⁴³Sc in the f7/2–p3/2–p1/2–f5/2 shell model with a contact force, spin 1/2

⁴³Sc is modelled as one proton and two neutrons outside an inert ⁴⁰Ca core, in the finite basis of the orbits 0f7/2, 1p3/2, 1p1/2 and 0f5/2 at ε = 0, 2.1, 4 and 6.5 MeV. They interact only through the contact force −C b³ δ(r₁ − r₂), for oscillator orbitals of length b, with C = 80 MeV for pairs of isospin 0 and 50 MeV for isospin 1. Bound E, the lowest of the 42 levels with spin I = 1/2.

Bounds are rounded outwards (lower ones down, upper ones up). Gaps come from the printed numbers.

Some diagonal elements of the interaction V, in MeV:
f7/2–f7/2, J = 0…7: −2.43, −2.04, −0.58, −0.96, −0.28, −0.91, −0.14, −1.59
f7/2–p3/2, J = 2…5: −0.75, −0.83, −0.07, −1.46 (T = 0) and −0.70, 0, −0.22, 0 (T = 1)
p3/2–p3/2, J = 0…3: −1.80, −1.73, −0.36, −1.73
Between J = 0 pairs in f7/2, p3/2, p1/2, f5/2, V ≈ [−2.43, −0.97, −0.68, −2.11; −0.97, −1.80, −1.27, −0.84; −0.68, −1.27, −0.90, −0.59; −2.11, −0.84, −0.59, −1.82].

Average over all determinants of protons (f7/2)¹, neutrons (f7/2)². Pair counts times means of the unrounded V, isospin 0 then 1, are (9/8)·(−1.297) + 1.875·(−0.347) for f7/2–f7/2. With Σε = 0, this centroid, taken without regard to spin, is −2.11.

H is the sum over 3 pairs of V + (ε₁ + ε₂)/2, whose lowest eigenvalues, with their (J, T), are at least −5.924 (1, 0), −3.589 (0, 1), −1.983 (3, 0) and −1.588 (7, 0). So E ≥ 3·(−5.924) ≥ −17.78.

Minimizing ⟨H⟩ over two-body density matrices that obey necessary conditions gives a lower bound. Coupled to good angular momentum, the matrix has 195 entries, with ⟨I²⟩ = 3/4 and ⟨T²⟩ ≥ 3/4. D, Q and G require ⟨O†O⟩ ≥ 0 for O = aa, a†a† and a†a, and T1 and T2 require ⟨O†O + OO†⟩ ≥ 0 for a†a†a† and a†a†a, in blocks labelled by the rank and isospin of O. Where a row's optimum clearly violates a block not yet imposed, one is named.
conditions | blocks, largest size | E ≥ | gap | violated eigenvalue | time
D | 14, 8 | −11.41 | 82% | G(1, 0): −0.053 | 60 ms
DQ | 28, 8 | −11.41 | 82% | G(1, 0): −0.053 | 0.2 s
DG | 30, 13 | −8.81 | 51% | T2(3/2, 1/2): −0.014 | 0.3 s
DQG | 44, 13 | −8.81 | 51% | T2(3/2, 1/2): −0.014 | 0.4 s
+T1 | 63, 61 | −8.81 | 51% | T2(3/2, 1/2): −0.014 | 2 s
+T2 | 84, 183 | −8.54 | 48% | – | 44 s
From above, diagonalization (472 states, 50 ms) gives −4.53. So −8.54 ≤ E ≤ −4.53 MeV, with the lower bound from the +T2 row, whose own certificate isn't printed. Gaps to that upper bound are shares of 8.37 MeV, the depth of V's lowest eigenvalue.

In the trial state, the DQG certificate's squares make up its gap of 4.28 MeV (G 68%, D 32%). Of its 16 G blocks, these matter most. Listed, from unrounded values, are the lowest eigenvalue at the DQ optimum, the MeV lost if the block is dropped, its squares' value in the trial state, and the main transitions in its leading square.
block | eigenvalue | loss | value | transitions
(1, 0) | −0.05 | 0.069 | 0.61 | 31% p3/2→p3/2, 27% f5/2→f5/2, 27% f7/2→f7/2
(5, 0) | −0.03 | 0.066 | 0.50 | 71% f5/2→f7/2, 13% f7/2→f7/2, 11% f5/2→f5/2
(3, 0) | −0.05 | 0.022 | 0.26 | 31% f5/2→f7/2, 28% f5/2→f5/2, 27% f7/2→f7/2
(4, 0) | −0.04 | 0.017 | 0.89 | 39% f5/2→p3/2, 29% p1/2→f7/2, 15% p3/2→f7/2
(2, 0) | −0.04 | 0.012 | 0.53 | 43% p3/2→f7/2, 25% f5/2→p1/2, 11% f7/2→p3/2

The orbits' occupations (uncertified), and the number of pairs in the fullest J = 0 isotriplet:
optimum | f7/2 | p3/2 | p1/2 | f5/2 | pairs
DQ | 1.99 | 0.46 | 0.18 | 0.38 | 0.69
DQG | 2.09 | 0.38 | 0.15 | 0.38 | 0.46
+T1 | 2.09 | 0.38 | 0.15 | 0.38 | 0.46
+T2 | 2.17 | 0.37 | 0.13 | 0.34 | 0.63
diagonalization | 1.56 | 0.94 | 0.29 | 0.21 | 0.20

The lowest level of each of these spins, with the same H, has these two lower bounds and upper bound:
I | DQG | +T2 | E ≤
1/2 | −8.81 | −8.54 | −4.53
3/2 | −8.72 | −8.46 | −4.86
5/2 | −8.52 | −8.28 | −5.96
7/2 | −8.22 | −7.97 | −6.65
9/2 | −7.82 | −7.52 | −4.62
11/2 | −7.28 | −6.92 | −3.31
13/2 | −6.50 | −6.17 | −2.58
These figures can't order I = 1/2, 3/2, 5/2, 9/2 or 11/2 against I = 7/2. Above the I = 7/2 level, I = 13/2 lies at 0.48 to 5.39 MeV.